Entropy of a five-state model with exclusions up to second neighbours on the square lattice

Each site of the infinite square lattice is in one of the states a, b, c, d, e. Horizontal, vertical and diagonal neighbours may not form the pairs be, ce, dd or ee, in either order. All allowed configurations have weight 1. Bound κ = lim Z^(1/N), where Z sums these weights on a rectangle of N sites with free boundaries. The entropy per site is ln κ.

Bounds are rounded outwards (lower ones down, upper ones up). Gaps and percentages come from the printed numbers.

Let λₙ and μₙ be the growth factors of Z per row on an open strip and on a cylinder, with rows of n sites. Building Z column by column instead uses a matrix S that is symmetric, because the weights are mirror symmetric. Rayleigh's principle for S, with half of a strip as trial vector, gives κ^(n−m) ≥ λₙ/λₘ for odd m < n, and tr Sⁿ gives κⁿ ≤ μₙ for even n (Calkin–Wilf).

Each growth factor is the top eigenvalue of a transfer matrix T. Rows equivalent under spatial symmetry or exchanging b with c form one class, as do those joined by a slash, which continue alike. Entry (i, j) sums the weights of all rows of class j that can follow one of class i. Rows that are forbidden, or that nothing can follow, are left out.

Strip of 1, on a, b, d, e: T = [1 2 1 1; 1 2 1 0; 1 2 0 1; 1 0 1 0] has the characteristic factor x⁴ − 3x³ − 5x² + 3x + 2, so λ₁ ≈ 4.0262.
Strip of 2, on aa, ab/bb/bc, ad, ae, bd, de: T = [1 8 2 2 4 2; 1 8 2 0 4 0; 1 8 0 2 0 0; 1 0 2 0 0 0; 1 8 0 0 0 0; 1 0 0 0 0 0] maps (251, 241, 172, 45, 165, 19) to (3311, 3183, 2269, 595, 2179, 251), so 3311/251 ≤ λ₂ ≤ 595/45. Numerically, λ₂ ≈ 13.205. Closing it changes nothing, so μ₂ = λ₂.
Strip of 3, on aaa, aab, aad, aae, aba/abb/abc/bab/bac/bbb/bbc/bcb, abd/bbd/bcd, ada/dad, adb, ade, aea/eae, aed, bad, bae, bdb/bdc/dbd, bde, dae, ded/ede: T = [1 4 2 2 22 12 2 4 2 2 2 4 4 6 4 2 2; 1 4 2 1 22 12 2 4 1 0 0 4 2 6 2 1 0; 1 4 1 2 22 6 0 0 0 2 1 2 4 0 0 1 0; 1 2 2 1 0 0 2 2 1 0 0 2 0 0 0 1 0; 1 4 2 0 22 12 2 4 0 0 0 4 0 6 0 0 0; 1 4 1 0 22 6 0 0 0 0 0 2 0 0 0 0 0; 1 4 0 2 22 0 0 0 0 2 0 0 4 0 0 0 0; 1 4 0 1 22 0 0 0 0 0 0 0 2 0 0 0 0; 1 2 0 1 0 0 0 0 0 0 0 0 0 0 0 0 0; 1 0 2 0 0 0 2 0 0 0 0 0 0 0 0 0 0; 1 0 1 0 0 0 0 0 0 0 0 0 0 0 0 0 0; 1 4 1 1 22 6 0 0 0 0 0 2 2 0 0 1 0; 1 2 2 0 0 0 2 2 0 0 0 2 0 0 0 0 0; 1 4 0 0 22 0 0 0 0 0 0 0 0 0 0 0 0; 1 2 0 0 0 0 0 0 0 0 0 0 0 0 0 0 0; 1 2 1 1 0 0 0 0 0 0 0 2 0 0 0 1 0; 1 0 0 0 0 0 0 0 0 0 0 0 0 0 0 0 0], so λ₃ ≈ 47.084.
Cylinder of 3, on aaa, aab/abb/abc/bbb/bbc, aad, aae, abd/bbd/bcd, ade: T = [1 26 3 3 24 6; 1 26 3 0 24 0; 1 26 0 3 0 0; 1 0 3 0 0 0; 1 26 0 0 0 0; 1 0 0 0 0 0] maps (261, 259, 161, 17, 160, 6) to (11405, 11318, 7046, 744, 6995, 261), so 261/6 ≤ μ₃ ≤ 744/17. Numerically, μ₃ ≈ 43.706.

Each eigenvalue lies between a Rayleigh quotient and the largest ratio (Tv)ᵢ/vᵢ of a positive vector (Collatz–Wielandt), and what follows uses those enclosures unrounded, or the exact values. The table takes the best m, and gives the least gap so far in ln κ over the entropy, Δ ≈ 1.26 per site. The time at n = 5 includes finding μ₅.
n | m | κ ≥ | κ ≤ | gap/Δ | time
2 | 1 | 3.2796 | 3.6339 | 8.1% | <0.01 s
3 | 1 | 3.4197 | – | 4.8% | <0.01 s
4 | 3 | 3.5285 | 3.5426 | 0.32% | 0.02 s
5 | 3 | 3.5351 | – | 0.17% | 0.07 s
6 | 5 | 3.5374 | 3.5389 | 0.034% | 0.4 s
7 | 5 | 3.53822 | – | 0.015% | 0.4 s
8 | 7 | 3.538452 | 3.538620 | 0.0038% | 13 s

Parity matters here: λ₃/λ₂ = 3.566 exceeds κ and μ₃^(1/3) = 3.522 is below κ. The trial vector may also weight the states a, b, c, d, e along each side of the strip: (3, 3, 3, 2, 0) lifts √(λ₃/λ₁) from 3.41974 to 3.53775, and (3, 6, 0, 2, 0) lifts √(λ₅/λ₃) from 3.535180 to 3.538570.

Altogether 3.538570 ≤ κ ≤ 3.538620, so 1.263722 ≤ ln κ ≤ 1.263737. Averaging each interaction independently, like Pauling, gives κ ≈ 5 × (19/25)² × 361/625 = 1.6681, whose logarithm lies 60% of Δ below the lower bound.